How many s, p, d and f electrons does Xe¹⁸⁺ have?

Xe¹⁸⁺ (krypton-like xenon) has 36 electrons and a fixed nucleus, with H = Σᵢ(−½∇ᵢ² − 54/rᵢ) + W (continuum, nonrelativistic, atomic units), where W sums 1/rᵢⱼ over 630 pairs. Let n count the electrons with orbital angular momentum l. Bound ⟨n⟩ in an exact ground state, of energy E.

Bounds are rounded outwards (lower ones down, upper ones up). The gap and percentages come from the printed numbers.

The Hartree–Fock determinant [Ar] 3d¹⁰ 4s² 4p⁶ ¹S gives E ≤ −7105. So for any number t, a lower bound L on H + tn gives, in the ground state, t⟨n⟩ ≥ L − E ≥ L + 7105. Smearing the 36 electrons to Gaussians of width s lowers their repulsion, and their difference from a screening charge (charges q shaped like exp(−r²/a²)) has a positive Coulomb energy. Dropping that square gives Onsager's inequality W ≥ Σᵢu(rᵢ) − D, with u(r) = maxₛ[Σq erf(r/√(a² + s²))/r − 1/(√(2π)s)] and D = ΣΣqq′/√(π(a² + a′²)). That leaves independent electrons, whose lowest levels we add up. At t = 0, (q, a) = (1.8, 0.028), (5.8, 0.08), (16.7, 0.22), (11.6, 0.56) gives D ≤ 2113.86 (the unrounded sum of self-energies near 46.2, 168, 506, 95.9 and cross terms near 139, 153, 42.0, 467, 134, 363). At a few radii, with one term for each Gaussian and the smeared electron's self-energy last, adding the terms as rounded:

r | best s | u(r) | screened charge 54 − ru
0.02 | 0.020 | 53 + 78 + 85 + 23 − 20 = 219 | 49.6
0.05 | 0.029 | 33.1 + 68.9 + 83.5 + 23.3 − 13.8 = 195.0 | 44.3
0.1 | 0.045 | 17.9 + 50.8 + 78.7 + 23.1 − 8.9 = 161.6 | 37.8
0.2 | 0.075 | 9.0 + 28.7 + 64.8 + 22.2 − 5.3 = 119.4 | 30.1
0.5 | 0.18 | 3.60 + 11.60 + 32.97 + 17.88 − 2.22 = 63.83 | 22.1
1 | 0.39 | 1.80 + 5.80 + 16.67 + 11.16 − 1.02 = 34.41 | 19.6
2 | 0.88 | 0.90 + 2.90 + 8.33 + 5.76 − 0.45 = 17.44 | 19.1

Lower bounds on the filled levels of −½∇² − 54/r + u are 1s² −1245.47, 2s² −207.70, 2p⁶ −197.76, 3s² −57.32, 3p⁶ −52.95, 3d¹⁰ −44.66, 4s² −22.87, 4p⁶ −21.15, so E ≥ −5144.48 − 2113.86 ≥ −7259. That gap, 154 or 2.2% of the upper bound's size, gets divided by t, so t can't be small, while a large t distorts the atom.

The term tn shifts every level of one l by t, so t > 0 bounds the count from below and t < 0 from above. Each time the screening is refitted and the levels are refilled. An l that the determinant leaves empty is only lowered. The table has the best t of a round series, and, if that gives information, a smaller and a larger one.

l | t | L | count
s | 100 | −6770 | ≥ 3.3
s | 200 | −6380 | ≥ 3.6
s | 500 | −5780 | ≥ 2.6
s | −20 | −7455 | ≤ 17.5
s | −50 | −7880 | ≤ 15.5
s | −100 | −9039 | ≤ 19.4
p | 20 | −7000 | ≥ 5.2
p | 50 | −6713 | ≥ 7.8
p | 100 | −6413 | ≥ 6.9
p | −20 | −7636 | ≤ 26.6
p | −50 | −8294 | ≤ 23.8
p | −100 | −9836 | ≤ 27.4
d | 15 | −7109 | ≥ −0.3 (no information)
d | 30 | −6959 | ≥ 4.8
d | 70 | −6913 | ≥ 2.7
d | −20 | −7591 | ≤ 24.3
d | −50 | −8172 | ≤ 21.4
d | −100 | −9463 | ≤ 23.6
f | −15 | −7321 | ≤ 14.4
f | −30 | −7441 | ≤ 11.2
f | −70 | −8166 | ≤ 15.2

With the s levels lowered by 50, (q, a) = (2.1, 0.03), (7.5, 0.092), (17.7, 0.27), (7.8, 1.5) gives D ≤ 1803.30 and, per electron, the lower bounds 1s² −1307.10, 2s² −269.03, 2p⁶ −209.17, 3s² −116.40, 4s² −78.75, 5s² −65.28, 3p⁶ −62.19, 6s² −59.24, 7s² −56.17, 8s² −54.43, 3d⁸ −54.38, so H + tn ≥ −6076.00 − 1803.30 ≥ −7880. Compared with t = 0, the filling has 2 more in 5s, 2 more in 6s, 2 more in 7s and 2 more in 8s, with 2 fewer in 3d and 6 fewer in 4p. Hence the s count is ≤ (−7880 + 7105)/(−50) ≤ 15.5.

With the p levels lowered by 50, (q, a) = (1.9, 0.028), (7.2, 0.086), (14, 0.26), (12.5, 0.93) gives D ≤ 1702.50 and, per electron, the lower bounds 1s² −1262.85, 2p⁶ −265.24, 2s² −224.94, 3p⁶ −115.26, 4p⁶ −76.97, 3s² −69.26, 5p⁶ −63.76, 6p⁶ −58.31, so H + tn ≥ −6591.34 − 1702.50 ≥ −8294. Compared with t = 0, the filling has 6 more in 5p and 6 more in 6p, with 10 fewer in 3d and 2 fewer in 4s. Hence the p count is ≤ (−8294 + 7105)/(−50) ≤ 23.8.

With the f levels lowered by 30, (q, a) = (1.8, 0.028), (6.4, 0.084), (17.8, 0.24), (9.9, 0.58) gives D ≤ 2110.16 and, per electron, the lower bounds 1s² −1246.96, 2s² −208.16, 2p⁶ −198.36, 3s² −57.10, 3p⁶ −52.76, 3d¹⁰ −44.52, 4f⁸ −44.26, so H + tn ≥ −5330.44 − 2110.16 ≥ −7441. Compared with t = 0, the filling has 8 more in 4f, with 2 fewer in 4s and 6 fewer in 4p. Hence the f count is ≤ (−7441 + 7105)/(−30) ≤ 11.2.

Taking the best rows, and that each count lies between 0 and 36:

l | determinant | certified
s | 2 + 2 + 2 + 2 | 3.6 to 15.5
p | 6 + 6 + 6 | 7.8 to 23.8
d | 10 | 4.8 to 21.4
f | 0 | 0.0 to 11.2

The lower bounds account for 16.2 of the 36 electrons, or 45%. The table shows a positive mean count for s, p and d, and leaves that open for f.